Extinction rate of a population with infection, infection at distance 2, pair annihilation and coalescence

Each site of an infinite chain is empty (0) or holds a particle (1). Strings of adjacent sites change as follows, with * for any site, which stays as it is:
1 → 0 at rate 1
10 → 11 and 01 → 11 at rate 0.75 each
1*0 → 1*1 and 0*1 → 1*1 at rate 0.25 each
11 → 00 at rate 2
11 → 10 and 11 → 01 at rate 0.25 each
Bound the gap α above the empty state: the supremum of the rates at which the mean particle number decays exponentially from every finite start.

Bounds are rounded outwards (lower ones down, upper ones up). The percentage width comes from the printed bounds.

Let [w] count the occurrences of a pattern w, with * for any site, and let a prime denote the expected rate of change. Empty sites can be eliminated, as in [10] = [1] − [11]. Then
[1]′ = [1] − 6[11] − 0.5[1*1]
[11]′ = 1.5[1] − 5.5[11] + 1.5[1*1] − 6.5[111] + 0.5[1**1] − 0.25[1*11] − 0.25[11*1]
[1*1]′ = 0.5[1] + 1.5[11] − 2.5[1*1] − 6[111] + 1.5[1**1] − 3[1*11] − 3[11*1] + 0.5[1***1] − 0.5[1*1*1]
[111]′ = 2[11] + 1.5[1*1] − 11.5[111] + [1*11] + [11*1] − 6.5[1111] + 0.25[1**11] − 0.25[1*111] + 0.25[11**1] − 0.25[111*1]

Lower bounds. These equations need not close. It is enough to find a combination F, at least a multiple of the particle number, with F′ ≤ −γF in every finite configuration; then α ≥ γ.
- F = [1] has F′ = [1] − 6[11] − 0.5[1*1]. On the configurations 1, 11, 101, 111, 1001, 1011, 1101, 1111, −F′/F is −1.00, 2.00, −0.75, 3.17, −1.00, 1.17, 1.17, 3.75. In general −F′ + F = 6[11] + 0.5[101] + 0.5[111] ≥ 0, which does not show decay.
- F = 100[1] − 61[11] = 39[1] + 61[01] has F′ = 8.5[1] − 264.5[11] − 141.5[1*1] + 396.5[111] − 30.5[1**1] + 15.25[1*11] + 15.25[11*1]. On the configurations 1, 11, 101, 111, 1001, 1011, 1101, 1111, −F′/F is −0.09, 1.78, 0.62, 1.40, 0.07, 1.66, 1.66, 1.15. In general −F′ + 0.09F = 0.5[1] + 4.01[11] + 255[011] + 141.5[101] + 30.5[1001] + 15.25[1011] + 15.25[1101] ≥ 0, which does not show decay.
- F = 15[1] − 15[11] − [1*1] + 8[111] = 7[1] + [001] + 7[010] has F′ = −8[1] + 7[11] − 15.5[1*1] + 11.5[111] − 9[1**1] + 14.75[1*11] + 14.75[11*1] − 52[1111] − 0.5[1***1] + 2[1**11] + 0.5[1*1*1] − 2[1*111] + 2[11**1] − 2[111*1]. On the configurations 1, 11, 101, 111, 1001, 1011, 1101, 1111, −F′/F is 0.53, 0.60, 1.09, 0.64, 0.83, 0.92, 0.92, 1.74. In general −F′ − 0.53F = 0.05[1] + 0.95[11] + 1.03[101] + 0.29[111] + 5.75[0101] + 6[1001] + 9.25[1010] + 31.5[1111] + 1.5[01001] + 3.5[01011] + 0.5[10001] + 1.5[10010] ≥ 0, so α ≥ 0.53.

Upper bounds. Ending the process once its particles span more than 3 sites only speeds the decay. The shapes 1, 11, 101, 111 then have the generator G = [[−3,1.5,0.5,0], [2.5,−7,0,2], [2,0,−5.5,1.5], [4,2.5,1.5,−10.5]]. The vector f = (22, 16, 17, 17) has −Gf = (33.5, 23, 24, 25) ≤ 1.53f, so α ≤ 1.53. Widths 2, 4, 6, 9, 12 with f optimized give 2.22, 1.20, 0.941, 0.828, 0.799 (the last in 5 s).

An F with F′ ≥ −γF likewise gives α ≤ γ. Linear programs over the patterns up to each length, verified in integers, give:
length | α ≥ | α ≤ | seconds
1 | fails (≈ −1.0) | 5.50 | 0.2
2 | fails (≈ −0.078) | 2.75 | 0.2
3 | 0.561 | 1.68 | 0.2
4 | 0.724 | 1.19 | 0.2
5 | 0.771 | 0.982 | 0.3
6 | 0.782 | 0.892 | 0.7
8 | 0.787 | 0.825 | 11

So 0.787 ≤ α ≤ 0.799, a width of 1.5% of the upper bound. Of the lengths tried, 3 is the first to prove exponential extinction.